Where are the electrons of Gd³⁷⁺?

Gd³⁷⁺ (cobalt-like gadolinium) has 27 electrons and a fixed nucleus, with H = Σᵢ(−½∇ᵢ² − 64/rᵢ) + W (continuum, nonrelativistic, atomic units), where W sums 1/rᵢⱼ over 351 pairs. Let n count the electrons within R of the nucleus. Bound ⟨n⟩ in an exact ground state, of energy E, for R = 0.032, 0.12, 0.17 and 0.38 bohr.

Bounds are rounded outwards (lower ones down, upper ones up). The gap and percentages come from the printed numbers.

The Hartree–Fock determinant [Ar] 3d⁹ ²D gives E ≤ −9969. So for any number t, a lower bound L on H + tn gives, in the ground state, t⟨n⟩ ≥ L − E ≥ L + 9969. Smearing the 27 electrons to Gaussians of width s lowers their repulsion, and their difference from a screening charge (charges q shaped like exp(−r²/a²)) has a positive Coulomb energy. Dropping that square gives Onsager's inequality W ≥ Σᵢu(rᵢ) − D, with u(r) = maxₛ[Σq erf(r/√(a² + s²))/r − 1/(√(2π)s)] and D = ΣΣqq′/√(π(a² + a′²)). That leaves independent electrons, whose lowest levels we add up. At t = 0, (q, a) = (1.5, 0.022), (5.3, 0.062), (9.6, 0.15), (10.5, 0.24) gives D ≤ 1976.13 (the unrounded sum of self-energies near 40.8, 181, 245, 183 and cross terms near 136, 107, 73.7, 354, 253, 402). At a few radii, with one term for each Gaussian and the smeared electron's self-energy last, adding the terms as rounded:

r | best s | u(r) | screened charge 64 − ru
0.01 | 0.016 | 60 + 93 + 72 + 49 − 25 = 249 | 61.5
0.02 | 0.018 | 51 + 90 + 71 + 49 − 22 = 239 | 59.2
0.05 | 0.027 | 28.7 + 74.7 + 68.6 + 48.4 − 14.8 = 205.6 | 53.7
0.1 | 0.043 | 14.9 + 49.8 + 61.0 + 46.0 − 9.3 = 162.4 | 47.8
0.2 | 0.073 | 7.5 + 26.4 + 43.7 + 38.9 − 5.5 = 111.0 | 41.8
0.5 | 0.20 | 3.00 + 10.59 + 19.11 + 20.50 − 1.99 = 51.21 | 38.4

Lower bounds on the filled levels of −½∇² − 64/r + u are 1s² −1813.65, 2s² −343.22, 2p⁶ −331.32, 3s² −119.30, 3p⁶ −113.94, 3d⁹ −103.93, so E ≥ −8159.27 − 1976.13 ≥ −10136. That gap, 167 or 1.7% of the upper bound's size, gets divided by t, so t can't be small, while a large t distorts the atom.

The term tn is a barrier of radius R for t > 0, which bounds the count from below, and a well for t < 0, which bounds it from above. The screening is refitted each time. The table has the best t tried from a round series, and, if that gives information, a smaller and a larger one.

R | t | L | count
0.032 | 300 | −9556 | ≥ 1.3
0.032 | 700 | −8849 | ≥ 1.6
0.032 | 1500 | −7696 | ≥ 1.5
0.032 | −300 | −10761 | ≤ 2.7
0.032 | −700 | −11675 | ≤ 2.5
0.032 | −1500 | −13895 | ≤ 2.7
0.12 | 70 | −9443 | ≥ 7.5
0.12 | 150 | −8720 | ≥ 8.3
0.12 | 300 | −7630 | ≥ 7.7
0.12 | −70 | −10892 | ≤ 13.2
0.12 | −150 | −11862 | ≤ 12.7
0.12 | −300 | −14044 | ≤ 13.6
0.17 | 70 | −9216 | ≥ 10.7
0.17 | 150 | −8304 | ≥ 11.1
0.17 | 300 | −6839 | ≥ 10.4
0.17 | −50 | −10902 | ≤ 18.7
0.17 | −100 | −11778 | ≤ 18.1
0.17 | −200 | −13788 | ≤ 19.1
0.38 | 20 | −9618 | ≥ 17.5
0.38 | 50 | −8877 | ≥ 21.8
0.38 | 100 | −7954 | ≥ 20.1
0.38 | −700 | −28942 | ≤ 27.2 (no information)

For the barrier of height 150 and radius 0.12, (q, a) = (1.6, 0.023), (4.1, 0.064), (9, 0.16), (12.2, 0.26) gives D ≤ 1731.53 and, per electron, the lower bounds 1s² −1687.77, 2s² −260.31, 2p⁶ −232.70, 3s² −106.99, 3p⁶ −102.14, 3d⁹ −96.49, so H + tn ≥ −6987.59 − 1731.53 ≥ −8720. Hence ⟨n⟩ ≥ (−8720 + 9969)/150 ≥ 8.3.

For the well of depth 150 and radius 0.12, (q, a) = (1.5, 0.022), (6, 0.064), (9.6, 0.12), (9.8, 0.21) gives D ≤ 2334.88 and, per electron, the lower bounds 1s² −1934.70, 2s² −441.44, 2p⁶ −440.87, 3d¹⁰ −127.62, 3s² −125.54, 3p⁵ −120.35, so H + tn ≥ −9526.53 − 2334.88 ≥ −11862. Hence ⟨n⟩ ≤ (−11862 + 9969)/(−150) ≤ 12.7. Keeping the screening of t = 0 would give only 12.9.

Taking the best rows, and that the count lies between 0 and 27:

R | subshells with ⟨r⟩ < R | determinant's count | certified count | enclosed charge 64 − ⟨n⟩
0.032 | 1s | 2.0 | 1.6 to 2.5 | 61.5 to 62.4
0.12 | 1s 2s 2p | 10.2 | 8.3 to 12.7 | 51.3 to 55.7
0.17 | 1s 2s 2p | 14.1 | 11.1 to 18.1 | 45.9 to 52.9
0.38 | 1s 2s 2p 3s 3p 3d | 26.0 | 21.8 to 27.0 | 37.0 to 42.2

The intervals span 45%, 43%, 50% and 20% of the determinant's counts. On average at most 5.2 electrons lie beyond 0.38 bohr.